An exciton in one subband of a thick well

The attraction v is the mean of 1/√(r² + z²) over a Gaussian separation z with standard deviation w = 0.25. In excitonic units the relative motion in the continuum plane has H = −½∇² + V, with V = −v. Enclose E, the lowest level with angular momentum m = 2.

Bounds are rounded outwards (lower ones down, upper ones up), and coefficients so as to lower each tangent and raise the parabola. Gaps and percentages come from the printed numbers.

On radial functions, with measure r dr, H = −½(d²/dr² + (1/r)d/dr) + 2/r² + V. Near 0, v ≈ 3.192 ln(0.5298/r), and far out v ≈ 1/r − 0.03125/r³. Since V ≥ −1/r, the Coulomb level with no nodes, n = 5/2, gives E ≥ −1²/(2·2.5²) = −2/25. V is convex in 1/r, so it lies above its tangent at r = 6.4, −0.0003 − 0.9978/r. Hence E ≥ −0.0003 − 0.9978²/(2·2.5²) ≥ −0.08. V is concave in r², so it lies below the parabola −0.1665 + 0.0006851r² that touches at r = 9. Its frequency is ω = √0.0013702, so E ≤ −0.1665 + 3ω ≤ −0.0554.

The positive function ψ = r² (r + 1.7)^(0.00697) exp(−0.4041r) has
  Hψ/ψ = V − 0.081648405 + 1/r + 0.013066577/(r + 1.7) + 0.00346070955/(r + 1.7)².
Interval arithmetic shows that this exceeds −0.0819 everywhere, so by Barta's theorem E does too.
Some values, each from the unrounded v:
r | r·v | V | tangent | parabola | Hψ/ψ
0.2 | 0.737 | −3.68 | −4.99 | −0.166 | 1.24
0.8 | 0.959 | −1.20 | −1.25 | −0.166 | −0.0247
2 | 0.992 | −0.496 | −0.499 | −0.164 | −0.0741
4 | 0.998 | −0.250 | −0.250 | −0.156 | −0.0788
6 | 0.999 | −0.167 | −0.167 | −0.142 | −0.0797
8 | 1.00 | −0.125 | −0.125 | −0.123 | −0.0802
10 | 1.00 | −0.100 | −0.100 | −0.0980 | −0.0805
20 | 1.00 | −0.0500 | −0.0502 | 0.108 | −0.0810
40 | 1.00 | −0.0250 | −0.0252 | 0.930 | −0.0813

Temple's E ≥ ⟨H⟩ − variance/(ρ − ⟨H⟩) needs a floor ρ under all but one level of m = 2. The tangent at r = 12, with n = 7/2, gives −0.00004 − 0.9994²/(2·3.5²) ≥ −0.04081. That is used as ρ. The trial φ = r² (1 + 0.53r)exp(−0.53r) has Hφ = r² (0.8427 − 0.0744385r)exp(−0.53r) + Vφ, so ⟨H⟩ ≈ 0.08427 − 0.16330 = −0.07903, the first term being kinetic, with variance 2.02e-4. Subtracting 2.02e-4/0.0382 gives E ≥ −0.0844.

Lehmann's and Ritz's bounds from r² (1 + αr)exp(−αr), with a geometric sequence of α chosen afresh in each row. The moments (uncertified) are Ritz's, and the variance is that of the mixture with the highest Temple bound. Gaps are relative to the binding at the best upper bound.
functions | first α | ratio | ⟨r⟩ | ⟨v⟩ | variance | lower | upper | gap/binding | seconds, given the α
1 | 0.53 | – | 7.12 | 0.163 | 2.0e-4 | −0.0844 | −0.0790 | 0.068 | 0.007
2 | 0.46 | 2 | 7.63 | 0.157 | 2.1e-5 | −0.08024 | −0.07970 | 0.0068 | 0.009
3 | 0.46 | 2 | 7.63 | 0.157 | 9.7e-6 | −0.07990 | −0.07970 | 0.0025 | 0.01
5 | 0.4 | 1.5 | 7.55 | 0.159 | 4.1e-6 | −0.079765 | −0.079733 | 4.0e-4 | 0.01
8 | 0.3 | 1.5 | 7.53 | 0.159 | 2.4e-7 | −0.07974367 | −0.07974345 | 2.8e-6 | 0.02
12 | 0.3 | 1.3 | 7.53 | 0.159 | 9.1e-9 | −0.079743505 | −0.079743479 | 3.3e-7 | 0.03

So −0.079743505 ≤ E ≤ −0.079743479. Half of the variance comes from r < 1.7 with one function, and from r < 16 with 12. Relative to the binding energy, the earlier lower bounds fall short of the best upper one by 0.32% (Coulomb), 0.32% (tangent) and 2.7% (Barta).

Some low levels:
m, level | tangent | parabola | lower | upper
0, 1 | −1.434 | −0.474 | −1.069287 | −1.069266
1, 1 | −0.2197 | −0.1244 | −0.215170 | −0.215155
0, 2 | −0.2197 | −0.0554 | −0.178058 | −0.177982
2, 1 | −0.08 | −0.0554 | −0.079744 | −0.079743
1, 2 | −0.08 | −0.0311 | −0.078519 | −0.078516
0, 3 | −0.08 | −0.01998 | −0.069961 | −0.069886
So 2p lies at least 0.037 below 2s, with which 1/r makes it degenerate. The first two s levels' upper bounds give binding energies in the ratio 6.0, against 9 for 1/r.